Five spins coupled to three boson modes

X and Z are Pauli matrices, a string is a product of them, and a₁, a₂ and a₃ annihilate bosons. Enclose the lowest eigenvalue E₀ of
  (a) H = −Z₁Z₂ − Z₁Z₄ − 3X₁ − 3X₂ − X₃ − 3X₄ − 2X₅ + a₁†a₁ + (a₁ + a₁†)(2Z₁ + Z₃ + Z₄ + 2Z₅) + 2a₂†a₂ + (a₂ + a₂†)(−Z₁ + 2Z₄) + 4a₃†a₃ + (a₃ + a₃†)(Z₃ + Z₄ + Z₅)
  (b) H = −Z₁Z₂ + Z₁Z₄ − 4X₁ − 3X₂ − 2X₃ − 4X₄ − 4X₅ + a₁†a₁ + (a₁ + a₁†)(Z₁ + 2Z₃ + 2Z₄ + Z₅) + a₂†a₂ + (a₂ + a₂†)(−Z₁ − Z₄) + a₃†a₃ + (a₃ + a₃†)(Z₃ + Z₄ − Z₅)
  (c) H = −Z₁Z₂ − Z₁Z₄ − X₁ − 2X₂ − 2X₃ − 3X₄ − 3X₅ + a₁†a₁ + (a₁ + a₁†)(2Z₁ + Z₃ + 2Z₄ + Z₅) + 4a₂†a₂ + (a₂ + a₂†)(2Z₁ + Z₄) + a₃†a₃ + (a₃ + a₃†)(Z₃ + 2Z₄ − Z₅)

Bounds are rounded outwards (lower ones down, upper ones up). Percentages come from the rounded numbers as printed.

(a) A mode of frequency ω that couples to a spin operator Q has ωa†a + (a + a†)Q = ω(a + Q/ω)†(a + Q/ω) − Q²/ω. The first term is nonnegative, and is dropped. Here Q²/ω is
  (2Z₁ + Z₃ + Z₄ + 2Z₅)²/1 = 10 + 4Z₁Z₃ + 4Z₁Z₄ + 8Z₁Z₅ + 2Z₃Z₄ + 4Z₃Z₅ + 4Z₄Z₅, for a₁
  (−Z₁ + 2Z₄)²/2 = 5/2 − 2Z₁Z₄, for a₂
  (Z₃ + Z₄ + Z₅)²/4 = 3/4 + (1/2)Z₃Z₄ + (1/2)Z₃Z₅ + (1/2)Z₄Z₅, for a₃
so H ≥ −53/4 + K, with K = −Z₁Z₂ − 3Z₁Z₄ − 3X₁ − 3X₂ − X₃ − 3X₄ − 2X₅ − 4Z₁Z₃ − 8Z₁Z₅ − (5/2)Z₃Z₄ − (9/2)Z₃Z₅ − (9/2)Z₄Z₅. On any set of mutually anticommuting strings P, Σ⟨P⟩² ≤ 1, because the operator Σ⟨P⟩P has the mean Σ⟨P⟩² and squares to that same number. These inequalities can be added with weights. The weighted sets
  2 × {Z₁Z₂, X₂}
  3 × {X₁, Z₁Z₃}
  1 × {Z₁Z₄, X₁}
  1 × {Z₁Z₄, X₄}
  2 × {X₄, Z₃Z₄}
  2 × {X₁, Z₁Z₅}
  3 × {X₅, Z₁Z₅}
  2 × {X₃, Z₃Z₅}
  1 × {X₅, Z₃Z₅}
  3 × {X₄, Z₄Z₅}
add up to 2⟨Z₁Z₂⟩² + 2⟨Z₁Z₄⟩² + 6⟨X₁⟩² + 2⟨X₂⟩² + 2⟨X₃⟩² + 6⟨X₄⟩² + 4⟨X₅⟩² + 3⟨Z₁Z₃⟩² + 5⟨Z₁Z₅⟩² + 2⟨Z₃Z₄⟩² + 3⟨Z₃Z₅⟩² + 3⟨Z₄Z₅⟩² ≤ 20. By Cauchy–Schwarz, with each squared coupling divided by its coefficient in that sum,
  ⟨K⟩² ≤ 20·(1/2 + 9/2 + 9/6 + 9/2 + 1/2 + 9/6 + 4/4 + 16/3 + 64/5 + (25/4)/2 + (81/4)/3 + (81/4)/3) = 5851/6,
so E₀ ≥ −44.4777.

For an upper bound, give the spins (⟨Z⟩, ⟨X⟩) = (1, 0), (0.28, 0.96), (1, 0), (0.96, 0.28), (1, 0), so that ⟨Q⟩ is 5.96 for a₁, 0.92 for a₂ and 2.96 for a₃. A coherent state with a = −⟨Q⟩/ω adds −⟨Q⟩²/ω, and ⟨H⟩ = −0.28 − 0.96 − 3·0.96 − 3·0.28 − 35.5216 − 0.5·0.8464 − 0.25·8.7616 = −43.0952.

Hence −44.4777 ≤ E₀ ≤ −43.0952, a gap of 3.2% of the trial energy's depth below the mean over all spin states with no bosons (at 0).

(b) Here Q²/ω is
  (Z₁ + 2Z₃ + 2Z₄ + Z₅)²/1 = 10 + 4Z₁Z₃ + 4Z₁Z₄ + 2Z₁Z₅ + 8Z₃Z₄ + 4Z₃Z₅ + 4Z₄Z₅, for a₁
  (−Z₁ − Z₄)²/1 = 2 + 2Z₁Z₄, for a₂
  (Z₃ + Z₄ − Z₅)²/1 = 3 + 2Z₃Z₄ − 2Z₃Z₅ − 2Z₄Z₅, for a₃
so H ≥ −15 + K, with K = −Z₁Z₂ − 5Z₁Z₄ − 4X₁ − 3X₂ − 2X₃ − 4X₄ − 4X₅ − 4Z₁Z₃ − 2Z₁Z₅ − 10Z₃Z₄ − 2Z₃Z₅ − 2Z₄Z₅. The weighted sets
  3 × {Z₁Z₂, X₂}
  4 × {X₁, Z₁Z₃}
  4 × {Z₁Z₄, X₁}
  1 × {Z₁Z₄, X₄}
  4 × {X₃, Z₃Z₄}
  6 × {X₄, Z₃Z₄}
  2 × {X₅, Z₁Z₅}
  2 × {X₅, Z₃Z₅}
  2 × {X₅, Z₄Z₅}
add up to 3⟨Z₁Z₂⟩² + 5⟨Z₁Z₄⟩² + 8⟨X₁⟩² + 3⟨X₂⟩² + 4⟨X₃⟩² + 7⟨X₄⟩² + 6⟨X₅⟩² + 4⟨Z₁Z₃⟩² + 2⟨Z₁Z₅⟩² + 10⟨Z₃Z₄⟩² + 2⟨Z₃Z₅⟩² + 2⟨Z₄Z₅⟩² ≤ 28. By Cauchy–Schwarz,
  ⟨K⟩² ≤ 28·(1/3 + 25/5 + 16/8 + 9/3 + 4/4 + 16/7 + 16/6 + 16/4 + 4/2 + 100/10 + 4/2 + 4/2) = 1016,
so E₀ ≥ −15 − 2√254 ≥ −46.8748.

For an upper bound, give the spins (⟨Z⟩, ⟨X⟩) = (−0.96, 0.28), (−0.28, 0.96), (−1, 0), (−1, 0), (−0.96, 0.28), so that ⟨Q⟩ is −5.92 for a₁, 1.96 for a₂ and −1.04 for a₃. Then ⟨H⟩ = −(−0.96)·(−0.28) + (−0.96)·(−1) − 4·0.28 − 3·0.96 − 4·0.28 − 35.0464 − 3.8416 − 1.0816 = −44.3984.

Hence −46.8748 ≤ E₀ ≤ −44.3984, a gap of 5.6% of the trial energy's depth below the mean over all spin states with no bosons (at 0).

(c) Here Q²/ω is
  (2Z₁ + Z₃ + 2Z₄ + Z₅)²/1 = 10 + 4Z₁Z₃ + 8Z₁Z₄ + 4Z₁Z₅ + 4Z₃Z₄ + 2Z₃Z₅ + 4Z₄Z₅, for a₁
  (2Z₁ + Z₄)²/4 = 5/4 + Z₁Z₄, for a₂
  (Z₃ + 2Z₄ − Z₅)²/1 = 6 + 4Z₃Z₄ − 2Z₃Z₅ − 4Z₄Z₅, for a₃
so H ≥ −69/4 + K, with K = −Z₁Z₂ − 10Z₁Z₄ − X₁ − 2X₂ − 2X₃ − 3X₄ − 3X₅ − 4Z₁Z₃ − 4Z₁Z₅ − 8Z₃Z₄. The weighted sets
  2 × {Z₁Z₂, X₂}
  4 × {X₁, Z₁Z₃}
  10 × {Z₁Z₄, X₄}
  7 × {X₃, Z₃Z₄}
  1 × {X₄, Z₃Z₄}
  5 × {X₅, Z₁Z₅}
add up to 2⟨Z₁Z₂⟩² + 10⟨Z₁Z₄⟩² + 4⟨X₁⟩² + 2⟨X₂⟩² + 7⟨X₃⟩² + 11⟨X₄⟩² + 5⟨X₅⟩² + 4⟨Z₁Z₃⟩² + 5⟨Z₁Z₅⟩² + 8⟨Z₃Z₄⟩² ≤ 29. By Cauchy–Schwarz,
  ⟨K⟩² ≤ 29·(1/2 + 100/10 + 1/4 + 4/2 + 4/7 + 9/11 + 9/5 + 16/4 + 16/5 + 64/8) = 278139/308,
so E₀ ≥ −47.3008.

For an upper bound, give the spins (⟨Z⟩, ⟨X⟩) = (1, 0), (0.6, 0.8), (1, 0), (1, 0), (0.96, 0.28), so that ⟨Q⟩ is 5.96 for a₁, 3 for a₂ and 2.04 for a₃. Then ⟨H⟩ = −0.6 − 1 − 2·0.8 − 3·0.28 − 35.5216 − 0.25·9 − 4.1616 = −45.9732.

Hence −47.3008 ≤ E₀ ≤ −45.9732, a gap of 2.9% of the trial energy's depth below the mean over all spin states with no bosons (at 0).